A wire network of four cells at flux 3/10 per square

1 2 2 2 2 2
1 3 4 2 2 2

Equal digits mark the unit squares of one cell, and thin wires follow the cells' outlines. With f = 3/10 flux quanta per square, bound the lowest eigenvalue λ of (−i d/ds − a)², where a is the vector potential along a wire and junctions are Kirchhoff. In a superconductor, λ sets the Little–Parks shift of Tc.

Bounds are rounded outwards (lower ones down, upper ones up). Percentages come from the printed bounds.

From the picture's lower left corner, the junctions are at A(1, 2), B(1, 1), C(2, 1), D(1, 0), E(2, 0), F(3, 0). A ring of length P whose flux is δ from an integer costs at least (2πδ/P)². Share out each wire's kinetic energy among rings:

cells enclosed | wires | P | flux | level | share | share×level ≥
1 | AB AD BD | 6 | 3/5 | 4π²/225 | 1/4 | 0.0438
2 | AB AF BC CF | 14 | 12/5 | 4π²/1225 | 3/4 | 0.0241
3 | BC BD CE DE | 4 | 3/10 | 9π²/400 | 1/4 | 0.0555
4 | CE CF EF | 4 | 3/10 | 9π²/400 | 1/4 | 0.0555
1, 2, 3, 4 | AD AF DE EF | 16 | 18/5 | π²/400 | 1/4 | 0.0061

No wire's shares may exceed 1 in all, and each wire collects share×level from every ring through it. The phase θ is for later.

wire | cells beside it | ℓ | θ = 2πf∫x dy | share used | cost per probability
AB | 1, 2 | 1 | −3π/5 | 1 | 0.0438 + 0.0241 = 0.0679
AD | 1 | 4 | 0 | 1/2 | 0.0438 + 0.0061 = 0.0499
AF | 2 | 10 | −36π/5 | 1 | 0.0241 + 0.0061 = 0.0302
BC | 2, 3 | 1 | 0 | 1 | 0.0241 + 0.0555 = 0.0796
BD | 1, 3 | 1 | −3π/5 | 1/2 | 0.0438 + 0.0555 = 0.0993
CE | 3, 4 | 1 | −6π/5 | 1/2 | 0.0555 + 0.0555 = 0.1110
CF | 2, 4 | 2 | −9π/5 | 1 | 0.0241 + 0.0555 = 0.0796
DE | 3 | 1 | 0 | 1/2 | 0.0555 + 0.0061 = 0.0616
EF | 4 | 1 | 0 | 1/2 | 0.0555 + 0.0061 = 0.0616

The cheapest wire bounds the whole, so λ ≥ 0.0302, set by AF. From above, London's trial state has constant modulus. If its phase winds (1, 3, 0, 0) times around the cells, its loop currents 2πj obey Kirchhoff's equations, with lengths as resistances and winding − flux as the source:

6j₁ − j₂ − j₃ = 1 − 3/5
−j₁ + 14j₂ − j₃ − 2j₄ = 3 − 12/5
−j₁ − j₂ + 4j₃ − j₄ = −3/10
−2j₂ − j₃ + 4j₄ = −3/10

Thus j ≈ (0.05988, 0.03095, −0.07165, −0.07743), and Σj×(right side) ≈ 0.08725. Times 4π², over the total length 22, this gives λ ≤ 0.1566. The windings (1, 2, 0, 0) give the next-lowest value, 0.1943.

Solving on each wire gives an exact count. The levels below k² number Σ⌊kℓ/π⌋ plus the negative pivots of the Hermitian matrix with diagonal Σ cot kℓ and off-diagonals −Σexp(iθ)/sin kℓ.

Here every kℓ is below π, so only the pivots count.

k | pivots, A to F | count
0.2545 | 2.99, 6.25, 6.96, 6.06, 6.47, 0.0071 | 0
0.2546 | 2.98, 6.24, 6.95, 6.06, 6.46, −0.013 | 1

The count gives 0.064770 ≤ λ ≤ 0.064822. The rings reach 47% of that upper bound, and London's exceeds it by 142%.

The three methods at this and other fields:

flux f | rings' bound, best shares | λ | London's bound | windings
1/12 | 0.0127 | 0.0248 to 0.0249 | 0.0263 | (0, 1, 0, 0)
1/6 | 0.0382 | 0.0626 to 0.0627 | 0.105 | (0, 2, 0, 0)
1/4 | 0.0391 | 0.0587 to 0.0588 | 0.133 | (1, 2, 0, 0)
3/10 | 0.0310 | 0.064770 to 0.064822 | 0.157 | (1, 3, 0, 0)
1/3 | 0.0210 | 0.0597 to 0.0598 | 0.149 | (1, 3, 0, 0)
5/12 | 0.0219 | 0.0571 to 0.0572 | 0.193 | (1, 3, 0, 1)
1/2 | 0.0338 | 0.0513 to 0.0514 | 0.184 | (1, 4, 0, 1)